A spin-1 Coulomb problem with Weyl spin–orbit coupling

In effective atomic units, H = ½p² + 2S·p − 1/r, with spin-1 matrices S. Enclose E, the lowest level with total angular momentum J = 3, in the 3D continuum.

Bounds, including intermediate ones, are rounded outwards (lower ones down, upper ones up), and each ε up to which W ≥ 0 is proved is rounded down. Gaps and percentages come from the printed numbers.

Without the attraction, H₀ has the lowest band ½p² − √((2p_x)² + (2p_y)² + (2p_z)²). Its minimum is at |p| = 2, where the energy is E₀ = −2²/2 = −2.

Absorbing the coupling into a matrix gauge field costs at most (4 + 4)/2, so the diamagnetic inequality gives E ≥ −0.5 − 4 = −4.5. Giving 0.07p² to the attraction puts its lowest level in this sector, n = 3, at −(1/18)/0.14. Then the band of H₀ − 0.07p² starts at −2²/1.72 = −100/43. Together, E ≥ −2.7225. From above, the trial function r² e^(−λr) with nℓ = 3d has ⟨H⟩ = 0.5λ² − (1/3)λ, and λ = 0.33 gives E ≤ −0.0555.

To prove E ≥ ε, show that H − ε has no negative eigenvalue. For a share t of the kinetic energy, write H − ε = [t(p² + λ²)/2 − 1/r] + W. The bracket is diagonal in the Sturmians, which are Coulomb functions with the common exponent λ and ⟨1/r⟩ = 1, here times i^ℓ. Its entries are tλn − 1, with n = radial nodes + ℓ + 1, so only the first few are negative. If W ≥ 0, then W ≥ WP(PWP)⁻¹PW for any projector P (Aronszajn), and with P on a few Sturmians that leaves a finite matrix. For one function φ, with w = ⟨s, Wφ⟩ on each Sturmian s, the determinant changes sign, so that one negative eigenvalue is lifted, if ⟨φ, Wφ⟩ + Σw²/(tλn − 1) < 0. Sturmians left out of a table have w = 0.

Take t = 0.127, λ = 2.2 and ε = −2.6. Then the band of H₀ − 0.0635p² starts at −2²/1.746 ≥ −2.29096. That is at least ε + tλ²/2 = −2.29266, so W ≥ 0. For the single Sturmian φ with nℓ = 3d,
  Wφ = [5.7618/r + 0.18 + 2S·p]φ.
The table has each operator's element between s and φ at λ = 1. By scaling, w is their sum with the weights 0.18/2.2 ≈ 0.081818 and 2, plus 5.7618 for s = φ.
s (nℓ) | overlap | S·p | w | tλn − 1 | w²/(tλn − 1)
3d | 3 | 0 | 6.007 | −0.1618 | −223.0
4d | −√6/2 | 0 | −0.1002 | 0.1176 | 0.08537
4f | 0 | −√6 | −4.899 | 0.1176 | 204.1
The last column and ⟨φ, Wφ⟩ = 6.007 add up to −13 < 0. That lifts the bracket's only negative entry, so E ≥ −2.6.

Now P takes all Sturmians with n ≤ N. The upper bound is Rayleigh–Ritz's in the same shells, with its own λ, and both are checked in interval arithmetic.
N | functions | λ | t | lower | upper | gap/binding | seconds, given λ
3 | 1 | 2.3 | 0.121 | −2.60 | 0.0 | 5.8 | 0.008
4 | 3 | 2.3 | 0.112 | −2.55 | −1.45 | 2.4 | 0.009
5 | 6 | 2.2 | 0.108 | −2.504 | −2.33 | 0.39 | 0.01
7 | 12 | 2.2 | 0.1 | −2.468 | −2.425 | 0.095 | 0.008
9 | 18 | 2.2 | 0.098 | −2.4549 | −2.4450 | 0.022 | 0.008
12 | 27 | 2.2 | 0.097 | −2.45122 | −2.45008 | 0.0025 | 0.008
16 | 39 | 2.2 | 0.097 | −2.450749 | −2.450700 | 1.1e-4 | 0.01
22 | 57 | 2.2 | 0.097 | −2.45072849 | −2.45072813 | 8.0e-7 | 0.01
The binding energy obeys 0.45072813 ≤ E₀ − E ≤ 0.45072849, and relative gaps use its lower end. The earlier lower bounds fall short of the best upper one by 455% (diamagnetic inequality), 60% (shared kinetic energy) and 33% (one-function projection).

Perturbation theory from −1/18 adds −8 (ℓ = 3) at second order. Its total, −8.06, is below the best lower bound by 1240% of the binding energy.

At N = 16 and λ = 2.2, a small t leaves more Sturmians with tλn < 1, and a large t makes W ≥ 0 fail sooner:
t | 1/(tλ) | W ≥ 0 is proved up to ε = | lower
0.01 | 45.5 | −2.0445 | none found
0.02 | 22.7 | −2.0893 | none found
0.05 | 9.09 | −2.2263 | −2.45094
0.097 | 4.69 | −2.4496 | −2.450749
0.19 | 2.39 | −2.9290 | −2.930

The best Ritz function's moments (uncertified), with the first trial's in brackets, are ⟨1/r⟩ ≈ 0.537 (0.110), ⟨r⟩ ≈ 2.07 (10.6) and ⟨S·p⟩ ≈ −2.18 (0). The weights of ℓ = 2, 3 and 4 are 0.3003, 0.4972 and 0.2025.

Other levels, bounded the same way:
sector | level | lower | upper | level − E ≥ | ≤
J = 1 | 1 | −3.18257 | −3.18254 | −0.73185 | −0.73181
J = 2 | 1 | −2.63360 | −2.63359 | −0.18288 | −0.18286

Varying a factor on the coupling:
factor | E₀ | binding at least | at most
0.3 | −0.18 | 0.17542 | 0.17543
0.7 | −0.98 | 0.33805 | 0.33806
1 | −2 | 0.45072 | 0.45073
1.4 | −3.92 | 0.59178 | 0.59179